20 free fermions in a dodecomino

· · A B · ·
C D E F G H
I J · K L ·

A to L are unit squares. Spinless fermions fill the lowest 20 levels λₙ of the continuum −∇² in their union, which has hard walls. Bound each level and the total energy. Do these levels obey Pólya's conjecture?

Bounds are rounded outwards (lower ones down, upper ones up), and the levels' ratios to Pólya's bound are rounded down. Gaps and percentages come from the printed bounds.

With area 12, the Li–Yau bound on the sum is 2π×20²/12 ≥ 209.4. Cutting the region into rectangles, and freeing each side that isn't entirely wall, lowers every level. A rectangle's levels are π² times the sum of (half-waves/length)² along x and y:

piece | size | hard on | levels/π²
ABEF | 2×2 | top | 0 + (1/4)² = 1/16; (1/2)² + (1/4)² = 5/16; 0 + (3/4)² = 9/16; (1/2)² + (3/4)² = 13/16; 1 + (1/4)² = 17/16; 0 + (5/4)² = 25/16; 1 + (3/4)² = 25/16; (1/2)² + (5/4)² = 29/16; (3/2)² + (1/4)² = 37/16; too high: 1 + (5/4)² = 41/16
CDIJ | 2×2 | left, bottom, top | (1/4)² + (1/2)² = 5/16; (3/4)² + (1/2)² = 13/16; (1/4)² + 1 = 17/16; (3/4)² + 1 = 25/16; (5/4)² + (1/2)² = 29/16; (1/4)² + (3/2)² = 37/16; too high: (5/4)² + 1 = 41/16
GH | 2×1 | right, top | (1/4)² + (1/2)² = 5/16; (3/4)² + (1/2)² = 13/16; (5/4)² + (1/2)² = 29/16; (1/4)² + (3/2)² = 37/16; too high: (3/4)² + (3/2)² = 45/16
KL | 2×1 | left, right, bottom | (1/2)² + (1/2)² = 1/2; 1 + (1/2)² = 5/4; too high: (1/2)² + (3/2)² = 5/2

Hard partitions raise every level:

piece | size | levels/π²
ABEF, CDIJ | 2×2 | (1/2)² + (1/2)² = 1/2; (1/2)² + 1 = 5/4; 1 + (1/2)² = 5/4; 1 + 1 = 2; (1/2)² + (3/2)² = 5/2; (3/2)² + (1/2)² = 5/2; 1 + (3/2)² = 13/4; (3/2)² + 1 = 13/4; too high: (1/2)² + 2² = 17/4
GH, KL | 2×1 | (1/2)² + 1 = 5/4; 1 + 1 = 2; (3/2)² + 1 = 13/4; too high: (1/2)² + 2² = 17/4

Crouzeix–Raviart levels μₙ on triangles of diameter at most h give 1/λₙ ≤ 1/μₙ + (0.1893h)² (Liu). This proves λ₂₂ ≥ 30.8, which lets the Lehmann–Goerisch method turn 21 piecewise polynomial Ritz functions into lower bounds. Level by level, there are four lower bounds and two upper ones:

n | ≥ cut | ≥ enclosing 6×3 box | ≥ Liu | ≥ Lehmann | ≤ Ritz | ≤ partitioned
1 | 0.61 | 1.37 | 3.52 | 3.55856 | 3.55859 | 4.94
2 | 3.08 | 2.19 | 4.65 | 4.66910 | 4.66911 | 4.94
3 | 3.08 | 3.56 | 5.44 | 5.46593 | 5.46595 | 12.34
4 | 3.08 | 4.66 | 9.44 | 9.53787 | 9.53791 | 12.34
5 | 4.93 | 5.48 | 9.94 | 10.02894 | 10.02897 | 12.34
6 | 5.55 | 5.48 | 10.93 | 11.00569 | 11.00571 | 12.34
7 | 8.01 | 6.85 | 12.07 | 12.15241 | 12.15244 | 12.34
8 | 8.01 | 7.95 | 12.26 | 12.32276 | 12.32278 | 12.34
9 | 8.01 | 8.77 | 14.73 | 14.83514 | 14.83517 | 19.74
10 | 10.48 | 10.14 | 15.31 | 15.41526 | 15.41528 | 19.74
11 | 10.48 | 10.96 | 16.63 | 16.76952 | 16.76956 | 19.74
12 | 12.33 | 10.96 | 19.60 | 19.73920 | 19.73921 | 19.74
13 | 15.42 | 11.24 | 20.37 | 20.58649 | 20.58658 | 24.68
14 | 15.42 | 12.33 | 21.50 | 21.76410 | 21.76423 | 24.68
15 | 15.42 | 14.25 | 22.76 | 23.01243 | 23.01253 | 24.68
16 | 17.88 | 14.25 | 23.99 | 24.30159 | 24.30180 | 24.68
17 | 17.88 | 14.53 | 24.32 | 24.60029 | 24.60042 | 32.08
18 | 17.88 | 16.72 | 25.72 | 26.07005 | 26.07037 | 32.08
19 | 22.82 | 17.82 | 27.92 | 28.24506 | 28.24612 | 32.08
20 | 22.82 | 17.82 | 28.61 | 28.94029 | 28.94219 | 32.08

Below, bracketing sums the cut and partitioned columns, and the finer Liu row and the last row sum theirs. The other rows are separate runs. Rows with a polynomial degree use Lehmann–Goerisch and Ritz, on meshes that are plain or graded towards the re-entrant corners. Liu's totals are compared with the last upper bound.

method | size | total ≥ | total ≤ | gap/upper | time
bracketing | 4 and 4 pieces | 223 | 390 | 43% | –
Liu, h = 0.35 | 536 edges | 292.0 | – | 12% | 90 ms
Liu, h = 0.088 | 9056 edges | 329.7 | – | 1.0% | 1.8 s
degree 2 | 153 functions | no bound, as Ritz value 21 is 31.25 | 348.3 | – | 20 ms
degree 3 | 373 functions | 326.3 | 334.1 | 2.3% | 60 ms
degree 3, graded | 883 functions | 330.0 | 333.5 | 1.0% | 0.1 s
degree 5, graded | 4001 functions | 333.0206 | 333.0250 | 0.0013% | 0.5 s

Pólya's λₙ ≥ 4πn/12 holds for all 20: in order, the levels are at least 3.39, 2.22, 1.73, 2.27, 1.91, 1.75, 1.65, 1.47, 1.57, 1.47, 1.45, 1.57, 1.51, 1.48, 1.46, 1.45, 1.38, 1.38, 1.41, 1.38 times as high. Summed, it would give 219.9, or 66% of the last upper bound.